Casimir bounds for Mn₁₂ as a 12-site fragment of the square lattice

All 12 sites are Mn³⁺ (s = 2). H = Σ J Sᵢ·Sⱼ over 15 bonds (model values, cm⁻¹):
J = 20 on 1–2, 1–4, 2–5, 3–4, 4–5, 4–6, 5–7, 6–7, 6–8, 7–9, 8–9, 8–11, 9–10, 9–12, 11–12
Bound E₀, the lowest of its 2.4×10⁸ energies, by splitting H into solvable pieces.

Bounds, including those in the coupled state's steps, are rounded outwards (lower ones down, upper ones up). Gaps, the slack and its shares come from the printed numbers.

If H is a sum of pieces, E₀ is at least the sum of their lowest eigenvalues. S(A) sums the spins on the sites A, so S(A)² = Σ s(s+1) + 2Σ Sᵢ·Sⱼ. Two such spins of sizes a and b, coupled to c (written a ⊗ b → c), have S(A)·S(B) = [c(c+1) − a(a+1) − b(b+1)]/2. Images are under (1 12)(2 11)(3 10)(4 9)(5 8)(6 7).

Minimizing each bond, E₀ ≥ −15×20×2×(2 + 1) = −1800. That would need S₄·S(1,3,5,6) = −4×6 = −24, below its minimum −18.

A star is a site with some of its neighbours. A linear program shares the couplings among stars:
  20 S₄·S(1,3,5) ≥ −20×2×(6 + 1) = −280; likewise S₉·S(8,10,12)
  10 S₆·S(4,7,8) ≥ −10×2×(6 + 1) = −140; likewise S₇·S(5,6,9)
  20 S₂·S(1,5) ≥ −20×2×(4 + 1) = −200; likewise S₁₁·S(8,12)
  10 S₆·S(4,8) ≥ −10×2×(4 + 1) = −100; likewise S₇·S(5,9)
Pairs in several pieces get their full J: 2×10 = 20 on 4–6, 5–7, 6–7 (and pairs equivalent by symmetry). So E₀ ≥ −2×280 − 2×140 − 2×200 − 2×100 = −1440. Bicliques such as S(1,5)·S(2,4) gain nothing.

Any state's mean energy bounds E₀ from above. A collinear state with 2, 4, 7, 8, 10, 12 down satisfies every bond and gives −15×80 = −1200. In a coupled state Sᵢ acts as gᵢS(A) (projection theorem), with g = 1 at first. Joining A to B adds the energy K times the product S(A)·S(B), where K = Σ J gᵢgⱼ over the bonds between them:
  Align S(1,3,5) to 6: g = 1/3.
  Align S(8,10,12) to 6: g = 1/3.
  S(1,3,5) with S₂, 6 ⊗ 2 → 4: product (20 − 42 − 6)/2 = −14, K = 2×20×(1/3) = 40/3, energy −560/3; g scales by (42 − 14)/20 = 7/5 and −2/5.
  S(1,2,3,5) with S₆, 4 ⊗ 2 → 6: product (42 − 20 − 6)/2 = 8, K = 0, energy 0; g scales by (20 + 8)/42 = 2/3 and 1/3.
  S(8,10,12) with S₁₁, 6 ⊗ 2 → 4: product (20 − 42 − 6)/2 = −14, K = 2×20×(1/3) = 40/3, energy −560/3; g scales by (42 − 14)/20 = 7/5 and −2/5.
  S(1,2,3,5,6) with S₄, 6 ⊗ 2 → 4: product (20 − 42 − 6)/2 = −14, K = 3×20×(14/45) + 20×(1/3) = 76/3, energy −1064/3; g scales by (42 − 14)/20 = 7/5 and −2/5.
  S₇ with S(8,10,11,12), 2 ⊗ 4 → 6: product (42 − 6 − 20)/2 = 8, K = 0, energy 0; g scales by (6 + 8)/42 = 1/3 and 2/3.
  S(1…6) with S₉, 4 ⊗ 2 → 6: product (42 − 20 − 6)/2 = 8, K = 0, energy 0; g scales by (20 + 8)/42 = 2/3 and 1/3.
  S(1…6,9) with S(7,8,10,11,12), 6 ⊗ 6 → 0: product (0 − 42 − 42)/2 = −42, K = 20×(196/675)×(1/3) + 4×20×(14/45)×(1/3) + 20×(14/45)×(14/45) + 20×(1/3)×(1/3) = 5828/405, energy < −604.3.
So E₀ ≤ −2×560/3 − 1064/3 − 604.3 = −1332.3, with S = 0.

method | certified E₀ | relative gap to −1365.2
15 bonds | ≥ −1800.0 | 32%
+ 42 stars | ≥ −1440.0 | 5.5%
+ 4 bicliques | ≥ −1440.0 | 5.5%
+ mixtures of S(A)², S(B)², S(A)·S(B) on pairs, ≤ 6 connected sites, stars or bicliques (0.4 s) | ≥ −1440.0 | 5.5%
SDP, ⟨O†O⟩ ≥ 0 for O linear in the spins (36 moments, <0.1 s) | ≥ −1800.1 | 32%
SDP, O quadratic (1167 moments, 2 s) | ≥ −1367.5 | 0.17%
collinear | ≤ −1200.0 | 12%
coupled | ≤ −1332.3 | 2.4%
matrix-product state (80 multiplets kept, S = 0, 2 s) | ≤ −1365.2 | 0

Uncertified ⟨Sᵢ·Sⱼ⟩, averaged over images, in the matrix-product state (coupled state in brackets): −5.02 (−4.67) on 1–2, −4.42 (−4.36) on 1–4, −4.65 (−4.67) on 2–5, −4.69 (−4.36) on 3–4, −4.32 (−4.36) on 4–5, −4.22 (−4.67) on 4–6, −4.51 (−4.07) on 5–7, −4.61 (−4.36) on 6–7. The last split's slack, −1365.2 + 1440 = 74.8, divides among its pieces by how far their means in that state (from unrounded correlations) exceed their minima:
piece | mean | minimum | share with images
10 S₆·S(4,8) | −87.3 | −100 | 34%
20 S₄·S(1,3,5) | −268.6 | −280 | 30%
20 S₂·S(1,5) | −193.2 | −200 | 18%
10 S₆·S(4,7,8) | −133.5 | −140 | 17%
Rounding makes the shares total 99%.